Diffusion coefficient of a generalized exclusion process with up to 2 particles a site

Each site of an infinite chain holds 0 to 2 particles. Strings of adjacent sites change at these rates:
10 ⇌ 01: 3 both ways
11 ⇌ 02: 1/2 forward, 1 back
20 ⇌ 11: 1 forward, 1/2 back
21 ⇌ 12: 4 both ways
In equilibrium the sites are independent, and 0, 1, 2 have probabilities 18/25, 6/25, 1/25. Particles are conserved, so there is no gap: if nothing else is conserved, hydrodynamics predicts that a wave of small wave number k relaxes at the rate Dk². Bound the Green–Kubo coefficient D.

Bounds are rounded outwards (lower ones down, upper ones up). Percentages come from the printed bounds, and the one after “at least” is rounded down.

The density is 8/25, and the particle number's variance per site is χ = 186/625. By the Varadhan–Spohn formula, Dχ is the infimum of ΣPc(d + δG)². The sum is over the forward moves, of probability P, rate c and particle displacement d, and δG is the change in any weighted count G of local patterns. G = 0 gives Dχ ≤ (108/625)(3) + (36/625)(1/2) + (18/625) + (6/625)(4) = 384/625, so D ≤ 64/31.

Upper bounds. Let N count a pattern, with * for any site. Scaling one count optimally removes b²/A, where b = ΣPc·d·δG and A = ΣPc·δG². For G = N(12) − N(21), the flux Pc, in units of 1/390625, splits by (d, δG) as (1, −1): 6048, (1, 0): 203604, (1, 1): 22248, (1, 2): 8100. The distinct gains from a pattern of up to 3 sites that contains no 0, alone or less its mirror image:
G | b | A | D ≤
N(12) | 648/15625 | 0.05778 | 1.965
N(112) | 0.009953 | 0.01657 | 2.045
N(122) | 0.001659 | 0.003012 | 2.062
N(12) − N(21) | 0.08294 | 0.1554 | 1.916
N(112) − N(211) | 0.01991 | 0.03403 | 2.026
N(122) − N(221) | 0.003318 | 0.004672 | 2.057
Together, N(12) − N(21) and N(1*2) − N(2*1) have A = [[60696/390625,−20304/390625], [−20304/390625,432/3125]] and b = (0.08294, 0). The weights −A⁻¹b = (−0.611, −0.230) remove b·A⁻¹b, and give D ≤ 1.895.

Lower bounds. Take other reversible rates a, of either sign, on the same moves, such that forward minus backward rates in a window equal h(window less its last site) − h(window less its first). Then ΣPa·δG = 0 for every G, and Cauchy–Schwarz gives Dχ ≥ (ΣPad)²/Σ(Pa²/c).
With each rule padded to 2 sites, take a = 9 for 10→01, 2 for 11→02, 4 for 20→11, −5 for 21→12. Then h = 9[1] + 4[2], where brackets test a pattern. So Dχ ≥ (1086/625)²/(7059/1250), and D ≥ 724/403.
With each rule padded to 4 sites, take a = 10 for 0100→0010, 10 for 0101→0011, 8 for 0102→0012, 10 for 1100→1010, 10 for 1101→1011, 8 for 1102→1012, 8 for 2100→2010, 8 for 2101→2011, 6 for 2102→2012, 2 for 0110→0020, 3 for 0111→0021, 4 for 0112→0022, 1 for 1110→1020, 2 for 1111→1021, 3 for 1112→1022, 1 for 2111→2021, 2 for 2112→2022, 4 for 0200→0110, 2 for 0201→0111, 6 for 1200→1110, 4 for 1201→1111, 2 for 1202→1112, 8 for 2200→2110, 6 for 2201→2111, 4 for 2202→2112, −2 for 0210→0120, 2 for 1211→1121, 2 for 1212→1122, 2 for 2211→2121, 2 for 2212→2122, and otherwise 0. Then h = 10[*1*] − 2[*12] + 4[*2*] + 2[*21] + 4[*22] + 2[1*2] − 2[111] − 4[112] + 2[12*] − 4[122] + 2[2*1] + 4[2*2] − 2[21*] − 4[211] − 4[212] + 4[22*] − 4[221] − 8[222]. So Dχ ≥ (1.922)²/(6.659), and D ≥ 1.864.

Optimizing over all patterns, or all such rates, within a window:
sites | independent choices of a | D ≥ | D ≤ | seconds
2 | 2 | 1.796 | 1.916 | <0.01
3 | 2 | 1.796 | 1.894 | 0.01
4 | 8 | 1.865 | 1.8888 | 0.08
5 | 16 | 1.870 | 1.8877 | 1
6 | 54 | 1.8822 | – | 0.5

So 1.8822 ≤ D ≤ 1.8877, a width of 0.29% of the upper bound. The uncorrelated estimate G = 0 is too high by at least 9.3%. With the same rates at other densities (a on 5 sites, G on 4):
density | bound from G = 0 | D ≥ | D ≤
56/1513 | 2.829 | 2.823 | 2.825
20/181 | 2.553 | 2.518 | 2.522
4/5 | 1.715 | 1.166 | 1.234
24/17 | 2.087 | 1.621 | 1.687